Anisotropic two-mode Rabi model with a Stark term and a cross-Kerr term: which of two sectors lies lower

A doublet (σz = ±1, σ₊ = σ₋† = |↑⟩⟨↓|) couples to untruncated oscillators a and b. In units of a's quantum,
H = a†a + b†b + 2.5σz + 0.1σz a†a + 0.05a†a b†b + 0.3(abσ₊ + a†b†σ₋) + 0.2(a†b†σ₊ + abσ₋).
E₁ is the lowest energy among the states that H connects to |0,0,↓⟩ (no quanta in a, none in b), and E₂ the same for |0,1,↓⟩. Enclose E₂ − E₁.

Bounds are rounded outwards (lower ones down, upper ones up), and pivots are rounded down. Gaps come from the printed numbers.

First sector. abσ₊ annihilates |0,0,↓⟩, and a†b†σ₊ and a†b†σ₋ alternately generate |0,0,↓⟩, |1,1,↑⟩, |2,2,↓⟩, |3,3,↑⟩, |4,4,↓⟩, …. In this chain d(n) = ⟨n|H|n⟩ and β(n) = ⟨n−1|H|n⟩², counting sites from 0.
|2j,2j,↓⟩: d(2j) = 2j + 2j − 2.5 − 0.1(2j) + 0.05(2j)² = 0.2j² + 3.8j − 2.5, β(2j) = 0.09(2j)².
|2j+1,2j+1,↑⟩: d(2j+1) = (2j+1) + (2j+1) + 2.5 + 0.1(2j+1) + 0.05(2j+1)² = 0.2j² + 4.4j + 4.65, β(2j+1) = 0.04(2j+1)².
Thus d = −2.5, 4.65, 1.5, 9.25, 5.9, 14.25, 10.7, 19.65, … and β = 0, 0.04, 0.36, 0.36, 1.44, 1, 3.24, 1.96, ….

Second sector. abσ₊ annihilates |0,1,↓⟩, and a†b†σ₊ and a†b†σ₋ alternately generate |0,1,↓⟩, |1,2,↑⟩, |2,3,↓⟩, |3,4,↑⟩, |4,5,↓⟩, ….
|2j,2j+1,↓⟩: d(2j) = 2j + (2j+1) − 2.5 − 0.1(2j) + 0.05(2j)(2j+1) = 0.2j² + 3.9j − 1.5, β(2j) = 0.09(2j+1)(2j).
|2j+1,2j+2,↑⟩: d(2j+1) = (2j+1) + (2j+2) + 2.5 + 0.1(2j+1) + 0.05(2j+1)(2j+2) = 0.2j² + 4.5j + 5.7, β(2j+1) = 0.04(2j+2)(2j+1).
Thus d = −1.5, 5.7, 2.6, 10.4, 7.1, 15.5, 12, 21, … and β = 0, 0.08, 0.54, 0.48, 1.8, 1.2, 3.78, 2.24, ….

In the first sector, ψ = (50, −1) has Σψ² = 2501 and Σdψ² = −6250 + 4.65 = −6245.35, and the links subtract 2(50√0.04) ≥ 20, so ⟨H⟩ ≤ (−6245.35 − 20)/2501 ≤ −2.505. For any weight q > 0, a link can lower the energy by at most qψ(n)² + (β/q)ψ(n−1)², by a completed square. So H ≥ diag R, with R(n) = d(n) − q(n) − β(n+1)/q(n+1) and q(0) = 0. In the second sector, q(2j) = 1.25(2j+1) and q(2j+1) = 1.25(2j+2) give, for n ≥ 1,
R(2j) = 0.2j² + 3.9j − 1.5 − 1.25(2j+1) − 0.032(2j+1) = 0.2j² + 1.336j − 2.782,
R(2j+1) = 0.2j² + 4.5j + 5.7 − 1.25(2j+2) − 0.072(2j+2) = 0.2j² + 1.856j + 3.056.
Beyond site 3, R(n) ≥ R(4) = 0.69 ≥ x = −1.513, so there the pivots of H − x, eliminated inwards by p(n) = d(n) − x − β(n+1)/p(n+1), are at least q(n). From q(4) = 6.25, rounding down:
p(3): 11.913 − 1.8/6.25 → 11.625
p(2): 4.113 − 0.48/11.625 → 4.071
p(1): 7.213 − 0.54/4.071 → 7.08
p(0): 0.013 − 0.08/7.08 → 0.001
All are positive, so E₂ ≥ −1.513 > −2.505 ≥ E₁.

Conversely, for E₂, ψ = (20, −1) has Σψ² = 401 and Σdψ² = −600 + 5.7 = −594.3, and the links subtract 2(20√0.08) ≥ 11.31, so ⟨H⟩ ≤ (−594.3 − 11.31)/401 ≤ −1.51. For E₁, q(2j) = 1.6(2j) and q(2j+1) = 1.6(2j+1) give
R(2j) = 0.2j² + 3.8j − 2.5 − 1.6(2j) − 0.025(2j+1) = 0.2j² + 0.55j − 2.525,
R(2j+1) = 0.2j² + 4.4j + 4.65 − 1.6(2j+1) − 0.05625(2j+2) = 0.2j² + 1.0875j + 2.9375.
Beyond site 3, R(n) ≥ R(4) = −0.625 ≥ x = −2.507, and from q(4) = 6.4:
p(3): 11.757 − 1.44/6.4 → 11.532
p(2): 4.007 − 0.36/11.532 → 3.975
p(1): 7.157 − 0.36/3.975 → 7.066
p(0): 0.007 − 0.04/7.066 → 0.001
Hence 0.992 ≤ E₂ − E₁ ≤ −1.51 + 2.507 = 0.997.

With more digits, and the two gaps' sum relative to the splitting of about 0.994:
last site kept | E₁ | E₂ | both gaps/splitting | decided | time
1 | [−2.505680, −2.505590] | [−1.51132, −1.51109] | 3.2e-4 | yes | 8 ms
2 | [−2.5056625, −2.5056610] | [−1.5113046, −1.5112995] | 6.6e-6 | yes | 6 ms
3 | [−2.505661647, −2.505661635] | [−1.511301633, −1.511301580] | 6.5e-8 | yes | 7 ms
So 0.994360002 ≤ E₂ − E₁ ≤ 0.994360067 from the last row, against 1 without the coupling. The last row's upper states have ⟨a†a⟩ ≈ 8.37e-4, ⟨b†b⟩ ≈ 8.37e-4 and ⟨σz⟩ ≈ −0.998, against ⟨a†a⟩ ≈ 0.00170, ⟨b†b⟩ ≈ 1.00 and ⟨σz⟩ ≈ −0.997 (uncertified).

With the couplings scaled by λ:
λ | E₂ − E₁
0.25 | [0.999, 1.000]
0.5 | [0.998, 0.999]
0.75 | [0.996, 0.997]
1 | [0.994, 0.995]
1.25 | [0.991, 0.992]
1.5 | [0.986, 0.987]
2 | [0.975, 0.976]